Raising a lower bound for paired electrons, a few operators at a time: 10 electrons in 8 orbitals of methyl nitrite with its C–O2–N–O4 dihedral at 150°

Methyl nitrite (CH₃NO₂, SMILES CON=O, with its heavy atoms numbered from the left), turned about its O2–N bond so that the dihedral C–O2–N–O4 is 150° (from 0°). Bond lengths in Å: O2–N 1.33; N–O4 1.20. We keep 10 electrons in 8 localized RHF/6-31G orbitals, and freeze the other 22. Filled in the mean field: 1 = σ(N–O4), 2 = σ(O2–N), 3 = sp(N), 4 = π(N–O4), 5 = p(O4). Empty: 6 = π*(N–O4), 7 = σ*(O2–N), 8 = σ*(N–O4).

We keep only the states in which every orbital is empty or holds a pair (seniority zero), so that each orbital is a pseudospin. Let b_p remove the pair from orbital p, and n_p = b_p†b_p. Operators on different orbitals commute, b_p b_p = 0 and b_p b_p† = 1 − n_p. Then H = Σ ε_p n_p + Σ_(p<q) [V_pq n_p n_q + K_pq (b_p†b_q + b_q†b_p)], where ε is the energy of a pair, V the repulsion of two pairs and K the exchange integral. It is defined by these rounded values, in millihartree, and any others are zero.
ε1 = −12338, ε2 = −9542, ε3 = −9329, ε4 = −9714, ε5 = −9284, ε6 = −9331, ε7 = −7939, ε8 = −9352
V12 = 1814, V13 = 2043, V14 = 2399, V15 = 2482, V16 = 2379, V17 = 1997, V18 = 2811, V23 = 1955, V24 = 1531, V25 = 1263, V26 = 1889, V27 = 2519, V28 = 1828, V34 = 1728, V35 = 1356, V36 = 2087, V37 = 2114, V38 = 2085, V45 = 2262, V46 = 1844, V47 = 1657, V48 = 2359, V56 = 1979, V57 = 1357, V58 = 2432, V67 = 2012, V68 = 2347, V78 = 2008
K12 = 17, K13 = 18, K14 = 63, K15 = 52, K16 = 28, K17 = 23, K18 = 204, K23 = 23, K24 = 10, K25 = 7, K26 = 18, K27 = 206, K28 = 19, K34 = 32, K35 = 3, K36 = 63, K37 = 47, K38 = 41, K45 = 25, K46 = 181, K47 = 11, K48 = 31, K56 = 15, K57 = 30, K58 = 33, K67 = 26, K68 = 40, K78 = 31

E₀ is the lowest energy of this H for 5 pairs. Leaving out states can only raise the energy, so a lower bound for this H is not one for the whole active space. ⟨H⟩ is linear in the moments, the expectation values of normal-ordered products. As H is real, we can take the state to be real, so that a product and its adjoint have the same moment. Minimizing ⟨H⟩ over all values of the moments that meet a chosen set of necessary conditions is a semidefinite program, and gives a lower bound (the moment or sum-of-squares hierarchy, or bootstrap).

The conditions that we impose are:
- Products of occupations have the moments of some probability distribution over determinants with 5 pairs. Any other moment has the box bounds ±0.5.
- The square O†O has ⟨O†O⟩ ≥ 0 for every real combination O of the operators in a chosen basis, so that their moment matrix ⟨A†B⟩ is positive semidefinite. The basis can hold products of b, b† and n on up to two orbitals. The matrix has a block for each change in the number of pairs: b (with nb), b† (with nb†), b†b (with 1, n and nn), bb and b†b†. A moment enters the program when it first appears in H or in a condition, so a larger basis can bring new unknowns. So we test a candidate on the known part of its matrix, leaving out the operators whose products with it are new moments.

This H is small enough to diagonalize, so we do that first. To make a trial state, we take the main kets of the exact lowest state, and optimize and round their amplitudes. This trial state, which we don't normalize, gives an upper bound. Its kets list the orbitals that hold a pair.
ψ = 500|1 2 3 4 5⟩ − 106|1 2 3 5 6⟩ − 47|1 3 4 5 7⟩ − 34|2 3 4 5 8⟩ − 26|1 2 4 5 6⟩ − 11|1 2 4 5 7⟩ + 10|1 3 5 6 7⟩ − 8|1 2 3 4 8⟩ − 8|1 2 4 5 8⟩ + 7|2 3 5 6 8⟩ − 6|1 2 3 4 7⟩ − 5|1 2 3 4 6⟩ − 5|1 2 3 5 8⟩ − 3|1 3 4 5 6⟩ − 3|2 3 4 5 6⟩ − 3|2 3 4 5 7⟩ + 3|1 2 5 6 7⟩ + 3|1 4 5 6 7⟩ + 3|3 4 5 7 8⟩ − 2|1 3 4 5 8⟩ + 2|1 2 3 6 8⟩ + 2|1 2 5 6 8⟩ + 2|2 4 5 6 8⟩
Its energy is U ≈ −31452.441, and its correlation energy, counted from its first ket, is 78. The orbitals hold 1.99, 1.98, 1.99, 1.91, 2.00, 0.09, 0.02 and 0.01 electrons, each rounded separately. By the gap we mean U minus the lower bound, and by a gain or loss a rise or fall of the lower bound. We also use E₀ to judge our progress and decide when to stop.

We start with these operators in the basis:
Block b: b1, b2, b3, b4, b5, b6, b7, b8
Block b†: b1†, b2†, b3†, b4†, b5†, b6†, b7†, b8†
The bound is then −31454.077.

At each step we look for single operators or small groups that would rule out the current minimizer, and shortlist them, mainly by cheap estimates that use ψ. We try each candidate by solving again, and keep the one that raises the bound most per operator. Those that we show or work through are picked afterwards: the winner, and a sample that favours large gains and violations. Choices are made before rounding, and ties or very near ties are broken arbitrarily. Gains, losses and computed bounds follow from the rounded gaps, so a very small gain or loss shows as zero. Moments, matrix entries, weights and other diagnostics are each rounded from unrounded values, so they can disagree in the last digits, or show as zero when small. Numbers are computed in floating point unless they are called proved. Proved bounds are rounded outwards, and the windows between them come from the printed numbers, as do percentages. By the minimizer we mean the optimal moments, taken near their analytic centre if they aren't unique.

The dual solution is a certificate: it writes ⟨H⟩ as the bound plus nonnegative terms, such as weighted squares. A term's slack is its value in ψ, so the slacks add up to the gap and show where the bound, or ψ, falls short. In a tight certificate, an operator's square can therefore have a large weight only if the operator nearly annihilates ψ. A certificate's split into squares isn't unique, so squares that we quote in different places can come from different splits. If a square averages to −v at the minimizer, forcing it up to zero should raise the bound by about kv²/2, where k is its stiffness. A new operator often gains more than that, since it allows other squares too. One extra solve gives the stiffness of every square: 1/k = gᵀ(∇²Φ)⁻¹g, where g is the gradient of that average with respect to the independent moments, and Φ = −μ Σ log det is the interior-point solver's barrier, summed over the blocks and scalar inequalities, at the central path's point with μ = gap/200.

Step 1. The gap is 1.636. We try 18 candidates, and show 8.
Slack in each block or other part of the certificate, leaving out any that rounds to zero: determinants 1.18, b 0.20, b† 0.26.
Terms with most slack, taking at most one from each block: 140⟨n2n3n4n5n8⟩ has 0.61; the square of b7 + 0.78 b8 + 0.1 b2 + 0.06 b1 + … with weight 520 has 0.17.
The off-diagonal moments that lower the minimizer's energy most, relative to ψ, are ⟨b1†b8⟩ = −0.0709 (−0.0675 in ψ; coefficient 408 in ⟨H⟩, counting every term with this moment), ⟨b5†b7⟩ = −0.020 (−0.011 in ψ; coefficient 60 in ⟨H⟩) and ⟨b3†b8⟩ = −0.021 (−0.016 in ψ; coefficient 82 in ⟨H⟩).
add | lowest eigenvector of the enlarged matrix | eigenvalue −v | eigenvector's square in ψ | k | kv²/2 | gain
1, b4†b6, n6 | b4†b6 − 0.2 n6 + 0.2 | −0.0045 | 0.00003 | 110000 | 1.1 | 0.470
n1, b1†b8 | b1†b8 + 0.07 n1 | −0.0050 | 0.00002 | 120000 | 1.5 | 0.484
n1b8 | 0.8 b8 − 0.6 n1b8 + 0.06 b1 | −0.0030 | 0.00006 | 320000 | 1.4 | 0.484
n4b6 | 0.8 b6 − 0.6 n4b6 + 0.2 b4 | −0.0027 | 0.00019 | 260000 | 0.95 | 0.447
n5b7 | 0.7 b7 − 0.7 n5b7 + … | −0.00021 | 0.000048 | 1500000 | 0.033 | 0.021
n1b2†, n2b1† | n2b1† − 0.3 n1b2† + 0.06 b1† + … | −0.00032 | 0.0050 | 110000 | 0.006 | 0.010
n8b1† | 0.8 n8b1† + 0.5 b1† + 0.1 b8† | −0.0081 | 0.00005 | 47000 | 1.5 | 0.485
n6b4† | 0.8 n6b4† + 0.5 b4† + 0.3 b6† | −0.0073 | 0.00005 | 41000 | 1.1 | 0.470
We keep n8b1†. To see why n8b1† and b8† go together, note that n8b1†|2 3 4 5 8⟩ = b8†|1 2 3 4 5⟩. These kets have amplitudes −34 and 500 in ψ, so they cancel in n8b1† + 0.068 b8†. Its square averages to 0.000006 in ψ, against 0.0046 for n8b1† alone. The new certificate has n8b1† in the square of n8b1† + 0.07 b8†, with weight 140.

Step 2. The gap is 1.151. We try 19 candidates, and show 7.
Slack by part: determinants 0.73, b 0.17, b† 0.25.
Off the diagonal, the energy is lowered most by ⟨b3†b6⟩ = −0.056 (−0.050 in ψ; coefficient 126 in ⟨H⟩), ⟨b3†b8⟩ = −0.022 (−0.016 in ψ; coefficient 82 in ⟨H⟩) and ⟨b5†b7⟩ = −0.019 (−0.011 in ψ; coefficient 60 in ⟨H⟩).
The minimizer has ⟨b1†b5⟩ = 0.00154 (0.00120 in ψ; coefficient 104 in ⟨H⟩) and ⟨n8⟩ = 0.0056 (0.0052 in ψ). For A = b1†, B = b5†, C = n8b5† and D = b8†,
⟨A†A⟩ = 1 − ⟨n1⟩ = 0.00466
⟨A†B⟩ = ⟨b1†b5⟩ = 0.001544, ⟨B†B⟩ = 1 − ⟨n5⟩ = 0.00091
⟨A†C⟩ = ⟨n8b1†b5⟩ = 0.00137, ⟨B†C⟩ = ⟨n8⟩ − ⟨n5n8⟩ = 0.00091, ⟨C†C⟩ = ⟨n8⟩ − ⟨n5n8⟩ = 0.00091
⟨A†D⟩ = ⟨b1†b8⟩ = −0.0676, ⟨B†D⟩ = ⟨b5†b8⟩ = −0.0201, ⟨C†D⟩ = ⟨b5†b8⟩ = −0.0201, ⟨D†D⟩ = 1 − ⟨n8⟩ = 0.994
So O = A − 0.9B + 0.8C + 0.06D has ⟨O†O⟩ = −0.00021, against 0.000075 in ψ.
Adding n8b5† would bring in 5 new moments, and give the enlarged matrix the lowest eigenvalue −0.00010, whose eigenvector's square has stiffness 7100000, which suggests a gain of 0.036. It gains 0.008.
Other candidates:
add | eigenvector | −v | in ψ | k | kv²/2 | gain
n5, b5†b7 | b5†b7 + 0.019 n5 | −0.00035 | 0.000062 | 420000 | 0.026 | 0.017
n5b7 | 0.7 b7 − 0.7 n5b7 + … | −0.00018 | 0.000033 | 1600000 | 0.026 | 0.017
n3b5† | 0.8 n3b5† − 0.4 b3† + 0.4 b5† | −0.00074 | 0.00028 | 330000 | 0.090 | 0.089
n8b3† | 0.7 b1† − 0.5 b3† + 0.5 n8b3† + 0.04 b8† + … | −0.00028 | 0.00062 | 770000 | 0.030 | 0.006
b1†b8†, b3†b8† | 0.7 b3†b8† − 0.7 b1†b8† | −0.00040 | 0.0013 | 310000 | 0.025 | 0.006
b1†b8†, b5†b8† | 0.8 b5†b8† − 0.6 b1†b8† | −0.00015 | 0.000040 | 3000000 | 0.034 | 0.008
We keep n3b5†.

Step 3. The gap is 1.062. We try 23 candidates, and show 7.
Terms with most slack: 110⟨n1n2n4n5n6⟩ has 0.28; 627⟨n1n2n4n5n8⟩ has 0.15.
The minimizer has ⟨n3b4†b5⟩ = 0.0036 (0.0021 in ψ; coefficient 0 in ⟨H⟩), ⟨n3⟩ = 0.9957, ⟨n4⟩ = 0.9570, ⟨n5⟩ = 0.9992, ⟨n3n4⟩ = 0.9526 and ⟨b4†b5⟩ = 0.0018. For O = b5† + 0.9 b4† − 0.9 n3b4†,
⟨O†O⟩ = [1 − ⟨n5⟩] + 0.81[1 − ⟨n4⟩] + 0.81[⟨n3⟩ − ⟨n3n4⟩] + 1.8⟨b4†b5⟩ − 1.8⟨n3b4†b5⟩ − 1.62[⟨n3⟩ − ⟨n3n4⟩] = 0.0008 + 0.0348 + 0.0349 + 0.0032 − 0.0065 − 0.0698 = −0.0026, against 0.00052 in ψ.
Adding n3b4† would bring in 6 new moments, and give eigenvalue −0.0010 and stiffness 280000, so we expect 0.14. It gains 0.050.
Other candidates:
add | eigenvector | −v | in ψ | k | kv²/2 | gain
n3, b3†b5, b3†b6 | 0.8 b3†b6 − 0.6 b3†b5 + 0.04 n3 | −0.0071 | 0.0014 | 4700 | 0.12 | 0.046
n3b5 | 0.5 b8 + 0.5 b5 − 0.5 n3b5 + 0.4 b7 + … | −0.012 | 0.0009 | 2400 | 0.17 | 0.060
n3b6† | 0.7 b5† + 0.5 n3b6† − 0.5 b6† − 0.05 b3† + … | −0.0059 | 0.00033 | 10000 | 0.17 | 0.059
n3b6†, n5b6†, n6b5† | 0.6 n3b6† + 0.5 b5† + 0.5 n6b5† − 0.3 b6† + … | −0.010 | 0.0004 | 3900 | 0.20 | 0.059
n3b8† | 0.7 b5† + 0.5 b8† − 0.5 n3b8† − 0.05 b3† + … | −0.0090 | 0.00087 | 1200 | 0.049 | 0.031
b3†b5†, b3†b6† | 0.7 b3†b5† − 0.7 b3†b6† | −0.0085 | 0.00034 | 5100 | 0.18 | 0.059
We keep n3b5. The new certificate has n3b5 in the square of b8 + 0.9 b7 + 0.09 b2 − 0.003 n3b5 + …, with weight 465.

Step 4. The gap is 1.002. We try 22 candidates, and show 10.
The minimizer has ⟨n4n6⟩ = 0.00431 (0.0028 in ψ), ⟨n4⟩ = 0.957, ⟨n6⟩ = 0.04638 and ⟨b4†b6⟩ = −0.2023. For O = b6 − 0.9 n4b6 + 0.21 b4,
⟨O†O⟩ = ⟨n6⟩ + 0.81⟨n4n6⟩ + 0.0441⟨n4⟩ − 1.8⟨n4n6⟩ + 0.42⟨b4†b6⟩ = 0.04638 + 0.00349 + 0.04220 − 0.00776 − 0.08497 = −0.00066, against 0.00017 in ψ.
Adding n4b6 would bring in 7 new moments, and give eigenvalue −0.00035 and stiffness 1600000, so we expect 0.10. It gains 0.041.
Other candidates:
add | eigenvector | −v | in ψ | k | kv²/2 | gain
n1, b3†b1, n3 | 0.7 b3†b1 + 0.5 n1 − 0.5 n3 | −0.0013 | 0.0026 | 140000 | 0.12 | 0.053
n4, b4†b6 | b4†b6 + 0.2 n4 | −0.00065 | 0.00013 | 470000 | 0.10 | 0.041
n5b7 | 0.7 b7 − 0.7 n5b7 + … | −0.00014 | 0.000020 | 1300000 | 0.013 | 0.009
n1b3† | 0.9 n1b3† − 0.4 b1† + 0.1 b3† + 0.09 n8b1† | −0.00079 | 0.0029 | 130000 | 0.041 | 0.025
n1b3†, n3b1† | 0.7 n1b3† − 0.6 n3b1† + 0.2 b3† − 0.2 b1† + … | −0.0023 | 0.0041 | 45000 | 0.12 | 0.104
n3b1† | 0.8 n3b1† − 0.4 b5† − 0.4 n3b5† + 0.1 b1† + … | −0.0013 | 0.0026 | 84000 | 0.071 | 0.087
n3b1†, n8b5† | 0.7 n3b1† − 0.5 n8b5† − 0.4 n3b5† − 0.4 b5† + … | −0.0020 | 0.0016 | 64000 | 0.13 | 0.099
n3b7† | 0.5 b5† + 0.5 b7† − 0.5 n3b7† − 0.4 n3b5† + … | −0.000059 | 0.00075 | 900000 | 0.002 | 0.003
n6b4† | 0.8 n6b4† + 0.5 b4† + 0.3 b6† | −0.0012 | 0.00005 | 200000 | 0.14 | 0.055
We keep n3b1†.

Step 5. The gap is 0.915. We try 30 candidates, and show 6.
(a) The minimizer has ⟨n3b1†b8⟩ = −0.023 (−0.07 in ψ; coefficient 0 in ⟨H⟩), ⟨n1⟩ = 1.00, ⟨n8⟩ = 0.006, ⟨n1n3⟩ = 0.994 and ⟨b1†b8⟩ = −0.069. For O = b8 + 0.8 b1 − 0.7 n3b1,
⟨O†O⟩ = ⟨n8⟩ + 0.64⟨n1⟩ + 0.49⟨n1n3⟩ + 1.6⟨b1†b8⟩ − 1.4⟨n3b1†b8⟩ − 1.12⟨n1n3⟩ = 0.006 + 0.640 + 0.487 − 0.110 + 0.032 − 1.113 = −0.058, against 0.0035 in ψ.
Adding n3b1 would give eigenvalue −0.037 and stiffness 920, so we expect 0.63. It gains 0.182.
(b) The minimizer has ⟨n3n8⟩ = 0.00. For O = b3†b1 + b3†b8,
⟨O†O⟩ = [⟨n1⟩ − ⟨n1n3⟩] + [⟨n8⟩ − ⟨n3n8⟩] + 2[⟨b1†b8⟩ − ⟨n3b1†b8⟩] = 0.006 + 0.006 − 0.092 = −0.080, against 0.0032 in ψ.
Adding b3†b1 and b3†b8 would give eigenvalue −0.044 and stiffness 420, so we expect 0.41. They gain 0.175.
(c) The minimizer has ⟨n3⟩ = 0.996, ⟨n1n8⟩ = 0.001 and ⟨n3n8⟩ = 0.002. For O = n8b1† + 0.8 b8† − 0.7 n3b8†,
⟨O†O⟩ = [⟨n8⟩ − ⟨n1n8⟩] + 0.64[1 − ⟨n8⟩] + 0.49[⟨n3⟩ − ⟨n3n8⟩] + 1.6⟨b1†b8⟩ − 1.4⟨n3b1†b8⟩ − 1.12[⟨n3⟩ − ⟨n3n8⟩] = 0.005 + 0.636 + 0.487 − 0.110 + 0.032 − 1.113 = −0.063, against 0.0027 in ψ.
Adding n3b8† would bring in 4 new moments, and give eigenvalue −0.043 and stiffness 440, so we expect 0.41. It gains 0.183.
Gains from other candidates: b3†b1 and b3†b7 → 0.092; n3b6† → 0.012; b1†b3† and b3†b8† → 0.183.
We keep n3b8†. Note that n3b1†|2 3 4 5 8⟩ = n3b8†|1 2 3 4 5⟩. These kets have amplitudes −34 and 500 in ψ, so they cancel in n3b1† + 0.068 n3b8†. Its square averages to 0.000071 in ψ, against 0.0046 for n3b1† alone. The new certificate has n3b8† in the square of n3b1† − 0.46 b1† − 0.28 n3b5† + 0.06 n3b8† + …, with weight 2894.

Step 6. The gap is 0.732. We try 24 candidates, and show 10.
Slack by part: determinants 0.41, b 0.13, b† 0.19.
(a) The minimizer has ⟨n3b2†b5⟩ = 0.0018 (0.0012 in ψ; coefficient 0 in ⟨H⟩). For A = b5†, B = n3b5†, C = n3b2† and D = b8†,
⟨A†A⟩ = 1 − ⟨n5⟩ = 0.00071
⟨A†B⟩ = ⟨n3⟩ − ⟨n3n5⟩ = 0.00071, ⟨B†B⟩ = ⟨n3⟩ − ⟨n3n5⟩ = 0.00071
⟨A†C⟩ = ⟨n3b2†b5⟩ = 0.00181, ⟨B†C⟩ = ⟨n3b2†b5⟩ = 0.00181, ⟨C†C⟩ = ⟨n3⟩ − ⟨n2n3⟩ = 0.00585
⟨A†D⟩ = ⟨b5†b8⟩ = −0.0178, ⟨B†D⟩ = ⟨n3b5†b8⟩ = −0.0177, ⟨C†D⟩ = ⟨n3b2†b8⟩ = −0.0066, ⟨D†D⟩ = 1 − ⟨n8⟩ = 0.99
So O = A + B − 0.6C + 0.03D has ⟨O†O⟩ = −0.00040, against 0.0014 in ψ.
Adding n3b2† would bring in 4 new moments, and give eigenvalue −0.00021 and stiffness 1800000, so we expect 0.040. It gains 0.051.
(b) The minimizer has ⟨n4n6⟩ = 0.00380 (0.0028 in ψ), ⟨n4⟩ = 0.957, ⟨n6⟩ = 0.04602 and ⟨b4†b6⟩ = −0.2026. For O = b6 − 0.9 n4b6 + 0.21 b4,
⟨O†O⟩ = ⟨n6⟩ + 0.81⟨n4n6⟩ + 0.0441⟨n4⟩ − 1.8⟨n4n6⟩ + 0.42⟨b4†b6⟩ = 0.04602 + 0.00308 + 0.04220 − 0.00684 − 0.08509 = −0.00063, against 0.00017 in ψ.
Adding n4b6 would bring in 7 new moments, and give eigenvalue −0.00034 and stiffness 1700000, so we expect 0.10. It gains 0.040.
Gains from other candidates: n4 and b4†b6 → 0.040; n3b6 → 0.001; n3b8 → 0.005; n5b7 → 0.009; n5b8 → 0.005; n2b3† → 0.004; n6b4† → 0.050; b1b3, b3b5 and b3b8 → 0.000.
We keep n3b2†.

Step 7. The gap is 0.681. We try 28 candidates, and show 9.
Off the diagonal, the energy is lowered most by ⟨b3†b8⟩ = −0.021 (−0.016 in ψ; coefficient 82 in ⟨H⟩), ⟨b5†b7⟩ = −0.015 (−0.011 in ψ; coefficient 60 in ⟨H⟩) and ⟨b3†b7⟩ = −0.0238 (−0.0219 in ψ; coefficient 94 in ⟨H⟩).
add | eigenvector | −v | in ψ | k | kv²/2 | gain
b3†b2, b3†b7 | 0.7 b3†b2 + 0.7 b3†b7 | −0.030 | 0.0017 | 290 | 0.13 | 0.041
n3b1 | 0.9 b7 + 0.3 b8 + 0.2 n3b1 − 0.1 b1 + … | −0.00012 | 0.00016 | 21000 | <0.001 | 0.004
n3b2 | 0.6 b7 + 0.5 b2 − 0.5 n3b2 − 0.3 b6 + … | −0.023 | 0.0010 | 500 | 0.13 | 0.044
n3b7 | 0.7 b8 − 0.7 n3b7 + 0.04 b1 − 0.04 b2 + … | −0.029 | 0.0007 | 17 | 0.007 | 0.006
n4b6 | 0.7 b6 − 0.7 n4b6 + 0.2 b4 | −0.00034 | 0.000082 | 1800000 | 0.10 | 0.039
n8b2† | 0.6 n8b2† + 0.5 n3b8† − 0.5 b8† − 0.4 n3b2† + … | −0.00084 | 0.00083 | 3000 | 0.001 | 0.002
n3b7† | 0.6 b2† + 0.5 b7† − 0.5 n3b7† + 0.3 b8† + … | −0.026 | 0.0011 | 180 | 0.061 | 0.044
n6b4† | 0.8 n6b4† + 0.5 b4† + 0.3 b6† | −0.0011 | 0.00005 | 220000 | 0.13 | 0.048
n7b5† | n7b5† + 0.2 b5† + 0.2 n3b5† + … | −0.00030 | 0.000071 | 130000 | 0.006 | 0.007
We keep n6b4†. Note that n6b4†|1 2 3 5 6⟩ = b6†|1 2 3 4 5⟩. These kets have amplitudes −106 and 500 in ψ, so they cancel in n6b4† + 0.21 b6†. Its square averages to 0.00002 in ψ, against 0.043 for n6b4† alone. The new certificate has n6b4† in the square of n6b4† + 0.21 b6†, with weight 87.

Step 8. The gap is 0.633. We try 31 candidates, and show 6.
Terms with most slack: 443⟨n1n2n4n5n8⟩ has 0.11; the square of b2† + 0.94 n3b5† + 0.77 b3† + 0.61 b4† + … with weight 301 has 0.10; 666⟨n1n2n3n4n7⟩ has 0.09.
add | eigenvector | −v | in ψ | k | kv²/2 | gain
b3†b2, b3†b6 | 0.7 b3†b2 − 0.7 b3†b6 | −0.012 | 0.0031 | 890 | 0.064 | 0.031
b3†b2, b3†b7 | 0.7 b3†b2 + 0.7 b3†b7 | −0.030 | 0.0017 | 330 | 0.15 | 0.041
n3b2 | 0.6 b7 + 0.5 b2 − 0.5 n3b2 − 0.3 b6 + … | −0.023 | 0.0010 | 570 | 0.15 | 0.044
n3b7 | 0.7 b8 − 0.7 n3b7 + 0.04 b1 − 0.04 b2 + … | −0.030 | 0.0007 | 15 | 0.007 | 0.006
n3b6† | 0.6 b6† − 0.5 n3b6† − 0.5 b2† − 0.3 b8† + … | −0.0092 | 0.00092 | 880 | 0.037 | 0.045
n8b7† | 0.7 n8b7† − 0.5 n3b8† + 0.5 b8† + … | −0.019 | 0.0039 | 28 | 0.005 | 0.005
We keep n3b6†. The new certificate has n3b6† in the square of b3† − 0.57 n3b2† + 0.35 n3b1† + 0.18 n3b6† + …, with weight 266, and its cross terms with n3b6† supply 98 of the coefficient 126 of ⟨b3†b6⟩ in ⟨H⟩.

Step 9. The gap is 0.588. We try 31 candidates, and show 10.
add | eigenvector | −v | in ψ | k | kv²/2 | gain
1, b5†b7 | b5†b7 + 0.018 | −0.00032 | 0.000050 | 810000 | 0.041 | 0.027
n5, b5†b7 | b5†b7 + 0.018 n5 | −0.00032 | 0.000050 | 810000 | 0.041 | 0.027
n3b7 | 0.7 n3b7 − 0.7 b8 + 0.07 b2 + 0.04 b7 + … | −0.0036 | 0.00014 | 180 | 0.001 | 0.052
n3b7, n3b8 | 0.6 n3b7 − 0.6 n3b8 + 0.4 b7 − 0.4 b8 + … | −0.0056 | 0.00012 | 70 | 0.001 | 0.068
n3b8 | 0.7 b7 − 0.7 n3b8 + 0.1 b6 + 0.06 b2 + … | −0.0035 | 0.00005 | 200 | 0.001 | 0.025
n5b7 | 0.7 b7 − 0.7 n5b7 + … | −0.00016 | 0.000027 | 3100000 | 0.040 | 0.027
n6b4 | 0.8 b8 − 0.5 b6 + 0.3 n6b4 + 0.1 b7 + … | −0.00019 | 0.000066 | 7100 | <0.001 | 0.013
n8b3† | n8b3† − 0.1 n3b1† − 0.1 b1† + 0.09 b3† + … | −0.00027 | 0.000050 | 320000 | 0.012 | 0.019
n7b5† | 0.9 n7b5† + 0.2 b5† + 0.2 n3b5† + 0.03 b7† | −0.00048 | 0.00018 | 250000 | 0.029 | 0.028
b1†b8†, b5†b8† | 0.8 b5†b8† − 0.6 b1†b8† | −0.00013 | 0.000043 | 1300000 | 0.011 | 0.004
We keep n3b7.

Step 10. The gap is 0.536. We try 31 candidates, and show 10.
add | eigenvector | −v | in ψ | k | kv²/2 | gain
n5, b5†b7 | b5†b7 + 0.015 n5 | −0.00023 | 0.000022 | 1100000 | 0.029 | 0.019
n3b6 | 0.8 n3b6 − 0.6 b8 + 0.2 b4 + 0.1 b6 + … | −0.0018 | 0.00019 | 7000 | 0.011 | 0.016
n3b6, n3b8, n6b4 | 0.6 n3b6 − 0.5 n3b8 + 0.4 b6 − 0.3 b8 + … | −0.0027 | 0.00005 | 2400 | 0.009 | 0.076
n8b1 | 0.7 n8b1 + 0.6 b7 + 0.4 b6 + 0.09 b4 + … | −0.0069 | 0.00044 | 1100 | 0.026 | 0.010
n3b4† | 0.8 n3b4† + 0.4 b4† + 0.3 n6b4† + 0.2 b6† + … | −0.0011 | 0.00006 | 22000 | 0.013 | 0.002
n8b3† | 0.8 n8b3† − 0.4 n3b1† − 0.4 b1† − 0.4 n8b1† + … | −0.00082 | 0.000041 | 77000 | 0.026 | 0.011
n8b4† | 0.7 n8b4† − 0.5 b1† − 0.5 n8b1† − 0.06 b8† + … | −0.0015 | 0.00014 | 5800 | 0.007 | 0.000
n7b5† | n7b5† + 0.2 b5† + 0.2 n3b5† + … | −0.00032 | 0.000088 | 390000 | 0.020 | 0.019
n8b7† | 0.6 n8b7† + 0.5 b1† + 0.5 n8b1† + 0.05 n3b8† + … | −0.0065 | 0.0022 | 330 | 0.007 | 0.000
b3b4, b3b6, b3b7 | b3b6 + 0.2 b3b4 − 0.1 b3b7 | −0.00067 | 0.00018 | 89000 | 0.020 | 0.012
We keep n3b6, n3b8 and n6b4. Note that n3b6|1 2 3 5 6⟩ = b4|1 2 3 4 5⟩. These kets have amplitudes −106 and 500 in ψ, so they cancel in n3b6 + 0.21 b4. Its square averages to 0.00033 in ψ, against 0.043 for n3b6 alone. The new certificate has n3b6 in the square of n3b6 + 0.45 b6 − 0.42 n6b4 + 0.31 b4 + …, with weight 153.

Step 11. The gap is 0.460. We try 24 candidates, and show 9.
Slack by part: determinants 0.192, b 0.158, b† 0.110.
Terms with most slack: the square of b7 + 0.72 b8 + 0.18 n3b7 + 0.12 b2 + … with weight 613 has 0.11; 529⟨n1n2n3n4n7⟩ has 0.07.
Off the diagonal, the energy is lowered most by ⟨b5†b7⟩ = −0.016 (−0.011 in ψ; coefficient 60 in ⟨H⟩), ⟨b2†b6⟩ = −0.010 (−0.006 in ψ; coefficient 36 in ⟨H⟩), ⟨b4†b6⟩ = −0.2026 (−0.2023 in ψ; coefficient 362 in ⟨H⟩) and ⟨b2†b8⟩ = −0.0068 (−0.0038 in ψ; coefficient 38 in ⟨H⟩).
add | eigenvector | −v | in ψ | k | kv²/2 | gain
n5, b5†b7 | b5†b7 + 0.016 n5 | −0.00026 | 0.000032 | 600000 | 0.020 | 0.011
n3b2 | 0.8 b7 + 0.5 b2 − 0.4 n3b2 − 0.06 n3b7 + … | −0.0024 | 0.00066 | 3600 | 0.010 | 0.025
n5b7 | 0.7 n5b7 − 0.7 b7 − 0.09 n3b7 − 0.03 b5 + … | −0.00014 | 0.000026 | 1800000 | 0.018 | 0.011
n6b7 | 0.8 n3b6 + 0.4 n6b7 − 0.4 b7 + 0.2 b6 + … | −0.00029 | 0.0012 | 31000 | 0.001 | 0.001
n3b4† | 0.8 n3b4† + 0.4 b4† + 0.3 b2† + 0.2 n3b2† + … | −0.00037 | 0.000083 | 260000 | 0.018 | 0.046
n3b7† | 0.7 b2† + 0.5 b7† − 0.4 n3b7† − 0.09 b6† + … | −0.0027 | 0.00047 | 3400 | 0.012 | 0.030
n7b5† | n7b5† + 0.2 b5† + 0.2 n3b5† + … | −0.00038 | 0.00012 | 210000 | 0.015 | 0.011
n8b5† | 0.5 n3b1† + 0.5 b1† + 0.5 n8b5† − 0.3 b5† + … | −0.000047 | 0.0000056 | 1400000 | 0.002 | 0.001
b2†b3†, b3†b7† | 0.8 b2†b3† + 0.6 b3†b7† | −0.0036 | 0.00086 | 1700 | 0.011 | 0.030
We keep n3b4†. Note that n3b4†|1 2 3 5 6⟩ = n3b6†|1 2 3 4 5⟩. These kets have amplitudes −106 and 500 in ψ, so they cancel in n3b4† + 0.21 n3b6†. Its square averages to 0.00011 in ψ, against 0.043 for n3b4† alone. The new certificate has n3b4† in the square of n3b4† + 0.27 n3b1† + 0.23 n3b6† + 0.06 b3† + …, with weight 432, and its cross terms with n3b4† supply 49 of the coefficient 64 of ⟨b3†b4⟩ in ⟨H⟩.

Step 12. The gap is 0.414. We try 22 candidates, and show 4.
Gains from some candidates: n5 and b5†b7 → 0.008; n8b1 → 0.012; n6b1† → 0.009; n7b5† → 0.008.
A larger group can help where its members can't. So when progress is slow, we may also add many of a block's operators at once, and repeatedly drop those that the certificate needs least. Of the groups along the way that are small enough for one step (never over 14) and keep over 15% of the gain that the pruning starts with, we take the one that gains most per operator. Blocks that lack fewer than four operators are left out. A dash means that the operators added gain too little to be worth pruning, or that pruning left no such group. In blocks b†b, b and b† the pruning starts from only 40 of the missing operators.
block | missing operators | gain from all | group left by pruning | its gain | per operator
b†b | 93 | 0.291 | – | – | –
b | 51 | 0.281 | n1b8, n2b7, n2b8, n3b2, n5b2, n5b7, n5b8, n6b2, n6b7, n6b8, n7b8, n8b1, n8b7 | 0.124 | 0.010
b† | 48 | 0.289 | n1b2†, n2b1†, n7b1†, n4b2†, n5b2†, n6b2†, n8b2†, n4b5†, n6b5†, n8b5† | 0.157 | 0.016
bb | 28 | 0.002 | – | – | –
b†b† | 28 | 0.001 | – | – | –
We keep n1b2†, n2b1†, n7b1†, n4b2†, n5b2†, n6b2†, n8b2†, n4b5†, n6b5† and n8b5†.

With 23 operators added, the bound is −31452.698 and the gap is 0.257. We stop here, because little is left to gain in this way.

Gains from completing one block: b†b → 0.134; b → 0.132; b† → 0.132; bb → 0.035; b†b† → 0.046.
Putting every allowed operator into the basis would leave a gap of 0.123.

To see which of the first 11 choices still matter, we take each out of the final basis in turn:
operators | gain when added | loss if removed now
n8b1† | 0.485 | 0.042
n3b5† | 0.089 | 0.145
n3b5 | 0.060 | 0.070
n3b1† | 0.087 | 0.103
n3b8† | 0.183 | 0.044
n3b2† | 0.051 | 0.214
n6b4† | 0.048 | 0.076
n3b6† | 0.045 | 0.091
n3b7 | 0.052 | 0.000
n3b6, n3b8, n6b4 | 0.076 | 0.094
n3b4† | 0.046 | 0.056

The sum-of-squares certificate for the conditions that we chose, rounded to rational numbers and verified in exact arithmetic, proves E₀ ≥ −31452.698. These are some of its main squares:
weight | operator | slack
2969 | n3b1† − 0.48 b1† + 0.2 n3b5† + 0.08 n3b8† + … | 0.014
2381 | b5† − 0.4 n4b5† − 0.37 n8b5† − 0.31 n6b5† + … | 0.010
1523 | n8b1† − 0.36 b1† − 0.15 n8b5† − 0.14 n2b1† + … | 0.010
1266 | b8 − 0.29 n3b8 + 0.05 b1 + 0.03 b6 + … | 0.031
1085 | n6b4† − 0.43 b4† − 0.4 n3b5† + 0.22 b6† + … | 0.011
778 | b7 + 0.1 b2 + 0.04 b5 + 0.03 n3b8 + … | 0.050

With the trial state, we have proved −31452.698 ≤ E₀ ≤ −31452.440, a window of 0.258, or 0.33% of ψ's correlation energy. Our earlier diagonalization gave E₀ ≈ −31452.564, so the lower bound is off by 0.134 and the upper by 0.124.